Bounds on the pair-binding energy of a truncated tetrahedron in the attractive Hubbard model

The 12 sites have one orbital each, and the 18 bonds are 1–2–…–12, 1–3, 1–10, 2–7, 4–12, 5–12, 6–8 and 9–11. The Hamiltonian is H = −t Σ hᵢⱼ + U Σ nᵢ↑nᵢ↓, where hᵢⱼ = Σσ (c†ᵢσ cⱼσ + h.c.) hops along a bond. Here t = 1 and U = −3, so energies are in units of t.

E(N) is the lowest energy of this finite lattice model with N electrons and any spin. We bound Δ = E(12) + E(10) − 2E(11).

Bounds are rounded outwards (lower ones down, upper ones up, after a tiny safety margin that can shift even round values). Differences and percentages come from the printed numbers.

The one-electron levels are −3, −2 (three times), 0 (twice), 1 (three times) and 2 (three times), so 11 free electrons leave an open shell, with three in the two orbitals at 0.

energy | N = 10 | N = 11 | N = 12 | second difference
free electrons | −18.000 | −18.000 | −18.000 | 0.000
least interaction energy | −15 | −15 | −18 | −3
best determinant found (upper bounds) | −24.493 | −25.526 | −27.035 | −0.476
Lanczos vector (upper bounds) | −26.032 | −26.927 | −28.696 | −0.874

The Lanczos vectors have spins 0, 1/2 and 0. To prove Δ < 0, a lower bound on E(11) must exceed the mean of its neighbours' upper bounds, −27.364. For each N we minimize ⟨H⟩ over moments for which ⟨A†B⟩ is a positive semidefinite matrix and ⟨A†(Σnᵢ − N)⟩ = 0, averaging over the 24 permutations of the sites that preserve H, and verify the dual solution in interval arithmetic. For N = 11 every multiplet has a member with total Sᶻ = ½, so that is fixed too. Rung 0 draws A and B from 1, cᵢσ, nᵢ, nᵢ↑nᵢ↓, cᵢ↑cᵢ↓ and the spins Sᵢ, and each later rung adds a family, all together with adjoints, spin-rotated images and i ↔ j.

rung | added | most moments | seconds | E(10) ≥ | E(11) ≥ | E(12) ≥ | Δ ≥ | Δ ≤
0 | – | 56 | 0.1 | −33.001 | −33.001 | −36.001 | −15.148 | 11.274
1 | nᵢ↓cᵢ↑ on the 12 sites | 78 | 0.1 | −27.174 | −28.289 | −29.904 | −3.224 | 1.850
2 | c†ⱼ↓cᵢ↑cᵢ↓ on the 18 bonds | 195 | 0.3 | −27.022 | −28.055 | −29.679 | −2.847 | 1.382
3 | nᵢcⱼ↑ on the 18 bonds | 389 | 0.8 | −26.455 | −27.542 | −29.131 | −1.732 | 0.356
4 | c†c and cc on all 66 pairs (the D, Q and G conditions) | 1031 | 12 | −26.319 | −27.366 | −29.025 | −1.490 | 0.004
5 | c†ₖ↓cᵢ↑cᵢ↓ on the 24 pairs i, k two bonds apart | 1369 | 16 | −26.284 | −27.311 | −28.972 | −1.402 | −0.106
6 | nᵢcₖ↑ on the 24 pairs i, k two bonds apart | 1769 | 32 | −26.264 | −27.292 | −28.950 | −1.360 | −0.144
7 | Sᶻᵢcⱼ↑ + S⁻ᵢcⱼ↓ on the 18 bonds | 2221 | 46 | −26.232 | −27.253 | −28.913 | −1.291 | −0.222

Rung 5 is the first to prove Δ < 0, so no chemical potential makes N = 11 the ground state. Moving one electron between two separate copies that hold 11 each lowers their total energy by 0.222 to 1.291. The last brackets on the three energies are 0.200, 0.326 and 0.217 wide, which makes that on Δ 1.069 wide, or 122% of the trial states' |Δ|.

Rung 7 gives these bounds when it is told less about the sector. With only the mean number fixed, it admits an equal mixture of 10 and 12 electrons, so no list of operators could prove Δ < 0.

rung 7 with | E(10) ≥ | E(11) ≥ | E(12) ≥ | Δ ≥ | Δ ≤
no condition on Sᶻ | −26.232 | −27.614 | −28.913 | −1.291 | 0.500
only ⟨Σnᵢ⟩ = N | −26.232 | −27.615 | −28.914 | −1.292 | 0.502

These are some of the last rung's uncertified moments, with the symmetry-averaged trial states' in brackets.

moment | N = 10 | N = 11 | N = 12
⟨n₁⟩ | 0.833 (0.833) | 0.917 (0.917) | 1.000 (1.000)
Σ⟨nᵢ↑nᵢ↓⟩ | 3.289 (3.185) | 3.649 (3.451) | 4.264 (4.159)

Around other electron numbers, rung 7 gives:

N | E(N) ≥ | E(N) ≤ | Δ ≥ | trial Δ | Δ ≤
7 | −20.090 | −19.970 | – | – | –
8 | −23.239 | −23.184 | 1.911 | 2.202 | 2.312
9 | −24.367 | −24.196 | −1.079 | −0.824 | −0.482
10 | −26.232 | −26.032 | 0.444 | 0.941 | 1.341
11 | −27.253 | −26.927 | −1.291 | −0.874 | −0.222
12 | −28.913 | −28.696 | 0.644 | 1.358 | 1.792
13 | −29.495 | −29.107 | −1.486 | −1.067 | −0.291
14 | −30.787 | −30.585 | 0.456 | 1.216 | 1.620
15 | −31.219 | −30.847 | – | – | –